3-state Potts model on the rhombohedral lattice of chains, with J₁, J₂ and J₃

The infinite rhombohedral lattice of chains consists of the integer points (x, y, z) with x − y ≡ z mod 3, with metric R² = 10x² + 10xy + 10y² + z². Each site has one of 3 colours s, and H = Σ J δ(sᵢ, sⱼ), counting each pair once, with couplings labelled by symmetry class.

class | R² | example | pairs per site
1 | 9 | (0,0,0) to (0,0,3) | 1
2 | 11 | (0,0,0) to (1,0,1) | 3
3 | 14 | (0,0,0) to (0,1,2) | 3

Bound the ground-state energy per site, E₀, for (J₁, J₂, J₃) = (−6, −5, 4), (3, −3, 1) and (4, −3, −1).

With spatial averages P = ⟨δ(sᵢ, sⱼ)⟩, the energy per site is E = J₁P₁ + 3J₂P₂ + 3J₃P₃. An inequality that holds in every state of a small cluster can be averaged over all the cluster's symmetry images. That makes it a linear constraint on these moments in any configuration, periodic or not. Below, a, b, c, … are the values on a cluster's sites, in order, and brackets give the classes of their pairs. Each step adds a constraint that the last optimum violates, and minimizes E again. The steps were picked from a wider search, with the final certificate known.

For (−6, −5, 4), E = −6P₁ − 15P₂ + 12P₃. Term by term, E ≥ −21 at the moments (P₁, P₂, P₃) = (1, 1, 0).
On the triangle a (0,0,0), b (1,0,1), c (0,1,2) [ab, bc in class 2; ac in 3], weights 1, −1, 1 give ⟨Σ N²⟩ = 3 − 4P₂ + 2P₃ ≥ 1, or L₁ = 1 − 2P₂ + P₃ ≥ 0. Here N is the total weight of the sites of one colour, and 3 integers with a given sum have the least Σ N² when as equal as possible. It was −1 at the last optimum; now linear programming gives E ≥ −27/2 at (1, 1/2, 0).
On the triangle a (0,0,0), b (1,0,1), c (0,0,3) [ac in 1; ab in 2; bc in 3], weights −1, 1, 1 give ⟨Σ N²⟩ = 3 − 2P₁ − 2P₂ + 2P₃ ≥ 1, or L₂ = 1 − P₁ − P₂ + P₃ ≥ 0. It was −1/2; now E ≥ −21/2 at (1/2, 1/2, 0).
The certificate is E + 21/2 = (9/2)L₁ + 6L₂ + (3/2)P₃, in which no term is negative. From above, a search of periodic cells suggests colour 1 where z ≡ 0, 1 mod 4; otherwise colour 2 (4-site cell). Per cell 2 of 4, 6 of 12 and 0 of 12 pairs are alike, which matches the optimum, so E₀ = −21/2.
Relative to the ordering energy (a uniformly random configuration’s energy minus this one’s), −3 + 21/2 = 15/2, the gap went 140%, 40%, 0, and dropping one constraint reopens it to 60% (L₁) or 40% (L₂). For general couplings the multipliers are (J₁ − 3J₂)/2 on L₁, −J₁ on L₂ and (J₁ + 3J₂ + 6J₃)/2 on P₃. Varying J₃ alone, the proof holds for J₃ ≥ 7/2. Below 7/2 the structure is beaten by colour 1 everywhere, with moments (1, 1, 1).

For (3, −3, 1), E = 3P₁ − 9P₂ + 3P₃. With L₁ and L₂, E ≥ −6 at (0, 1, 1).
On the sites of L₂, weights 1, −1, 1 give ⟨Σ N²⟩ = 3 + 2P₁ − 2P₂ − 2P₃ ≥ 1, or L₃ = 1 + P₁ − P₂ − P₃ ≥ 0. It was −1; now E ≥ −5 at (0, 2/3, 1/3).
The certificate is E + 5 = 4L₁ + L₃ + 2P₁. Take colour 1 where x + z ≡ 0 mod 2; otherwise colour 2 (2-site cell). Per cell 0 of 2, 4 of 6 and 2 of 6 pairs are alike, which matches the optimum, so E₀ = −5.
Relative to the ordering energy, −1 + 5 = 4, the gap went 25%, 0, and dropping one constraint reopens it to 100% (L₁) or 25% (L₃). The simpler choice of colour 1 everywhere has moments (1, 1, 1), so the certificate's nonzero term is P₁ = 1, and it lies 2·1 = 2 above the lower bound.

For (4, −3, −1), E = 4P₁ − 9P₂ − 3P₃. With L₁ to L₃, E ≥ −8 at (1, 1, 1).
The certificate is E + 8 = L₁ + 4L₃ + 3(1 − P₂). Take colour 1 everywhere. Per cell 1 of 1, 3 of 3 and 3 of 3 pairs are alike, which matches the optimum, so E₀ = −8.
Relative to the ordering energy, −8/3 + 8 = 16/3, dropping one constraint reopens the gap to 19% (L₁) or 75% (L₃). As P₁ = 1 + L₁ + L₃ − 3(1 − P₂), and P₁ ≤ 1 always, any configuration within ε of E₀ has 1 − ε ≤ P₁ ≤ 1.

The searches whose results were kept took under 0.01 s, with candidate clusters and inequalities already listed.